Charge transfer with three strictly correlated electrons on 7 sites of a kagome lattice

A finite lattice model has three electrons, at most one per site. Along two unit vectors at 60°, the sites are A (1,0), B (2,0), C (3,0), D (1,1), E (0,2), F (1,2), G (2,2):

  A B C
   D
  E F G

The Coulomb pair energy 36/r is rounded to w = 36, 21, 18, 14 at squared distances r² = 1, 3, 4, 7. For 0 ≤ x ≤ 1 the mean occupations are ρ = A x, B 0.35, C 0.75, D 0.35, E 1 − x, F 0.35, G 0.2. A plan is a mixture of configurations (lists of occupied sites) with these means, and V(x) is the least mean repulsion of any plan.

The pair energies are
   B  C  D  E  F  G
A 36 18 36 21 18 14
B    36 36 18 21 18
C       21 14 18 21
D          36 36 21
E             36 18
F                36

Lower bounds. For a potential u on the sites, let c be the least of repulsion minus summed u over the 35 configurations. Averaging over a plan gives V(x) ≥ c + Σ u_i ρ_i(x), a line of slope u_A − u_E. Each u below is optimal at the stated x, and a configuration that attains c is in brackets.
1. At x = 0, u = (6, 21, 14, 24, 20, 21, 0) has c = 53 − 40 = 13 (ACE) and Σuρ = 53.6 − 14x, so V ≥ 66.6 − 14x.
2. At x = 1, u = (25, 43, 22, 28, 3, 7, 0) has c = 90 − 90 = 0 (ABC) and Σuρ = 46.8 + 22x, so V ≥ 46.8 + 22x.
3. Lines 1 and 2 cross at x = 0.55, where u = (19, 34, 15, 37, 15, 16, 0) has c = 75 − 71 = 4 (ACD) and Σuρ = 56.7 + 4x, so V ≥ 60.7 + 4x.
4. Lines 1 and 3 cross at x ≈ 0.33, where u = (18, 33, 14, 36, 20, 21, 0) has c = 53 − 52 = 1 (ACE) and Σuρ = 62 − 2x, so V ≥ 63 − 2x.
5. Lines 2 and 3 cross at x ≈ 0.77, where u = (21, 36, 15, 28, 6, 7, 0) has c = 75 − 64 = 11 (ABF) and Σuρ = 42.1 + 15x, so V ≥ 53.1 + 15x.
6. Lines 3 and 4 cross at x ≈ 0.38, where u = (18, 33, 14, 36, 15, 16, 0) has c = 53 − 47 = 6 (ACE) and Σuρ = 55.25 + 3x, so V ≥ 61.25 + 3x.
7. Lines 3 and 5 cross at x ≈ 0.69, where u = (21, 36, 15, 37, 15, 16, 0) has c = 75 − 73 = 2 (ABF) and Σuρ = 57.4 + 6x, so V ≥ 59.4 + 6x.

Upper bounds. At both ends, and wherever the highest line changes, a plan attains it:
x = 0: 0.35 CDE + 0.3 CEF + 0.2 BEG + 0.1 BCE + 0.05 BEF costs 0.35·71 + 0.3·68 + 0.2·54 + 0.1·68 + 0.05·75 = 66.6.
Lines 1 and 4, x = 3.6/12 = 0.3: 0.35 CDE + 0.3 ACF + 0.2 BEG + 0.1 BCE + 0.05 BEF costs 0.35·71 + 0.3·54 + 0.2·54 + 0.1·68 + 0.05·75 = 62.4.
Lines 4 and 6, x = 1.75/5 = 0.35: 0.35 ACF + 0.3 CDE + 0.2 BEG + 0.1 BCE + 0.05 BDE costs 0.35·54 + 0.3·71 + 0.2·54 + 0.1·68 + 0.05·90 = 62.3.
Lines 6 and 3, x = 0.55: 0.35 ACF + 0.2 ACE + 0.2 BDG + 0.1 BCE + 0.1 CDE + 0.05 BDE costs 0.35·54 + 0.2·53 + 0.2·75 + 0.1·68 + 0.1·71 + 0.05·90 = 62.9.
Lines 3 and 7, x = 1.3/2 = 0.65: 0.35 ACF + 0.2 ACE + 0.2 BDG + 0.1 ACD + 0.1 BCE + 0.05 BDE costs 0.35·54 + 0.2·53 + 0.2·75 + 0.1·75 + 0.1·68 + 0.05·90 = 63.3.
Lines 7 and 5, x = 6.3/9 = 0.7: 0.3 ACF + 0.2 ACE + 0.2 BDG + 0.15 ACD + 0.1 BCE + 0.05 ABF costs 0.3·54 + 0.2·53 + 0.2·75 + 0.15·75 + 0.1·68 + 0.05·75 = 63.6.
Lines 5 and 2, x = 6.3/7 = 0.9: 0.35 ACD + 0.3 ACF + 0.2 ABG + 0.1 BCE + 0.05 ABF costs 0.35·75 + 0.3·54 + 0.2·68 + 0.1·68 + 0.05·75 = 66.6.
x = 1: 0.35 ACD + 0.3 ACF + 0.2 ABG + 0.1 ABC + 0.05 ABF costs 0.35·75 + 0.3·54 + 0.2·68 + 0.1·90 + 0.05·75 = 68.8.
Mixing neighbouring plans attains it in between, so V is exact throughout. Its greatest sag below its end-to-end chord is 5.07, and relative to that the largest gap was 79% with 2 lines, 18% with 3 or 4, 3.3% with 5 and 1.6% with 6.

At a kink two potentials are optimal, so their difference stops a combination of counts n from fluctuating:
x | slope | in every optimal plan
0.3 | −14 → −2 | n(ABD) = 1
0.35 | −2 → 3 | n(EF) = 1
0.55 | 3 → 4 | n(EFG) = 1
0.65 | 4 → 6 | n(AB) = 1
0.7 | 6 → 15 | n(DEF) = 1
0.9 | 15 → 22 | 7n(BC) + 4n(A) − 3n(E) = 11, and also n(ABC) = 2
For any bias b between −14 and −2, V(x) − bx is least at x = 0.3.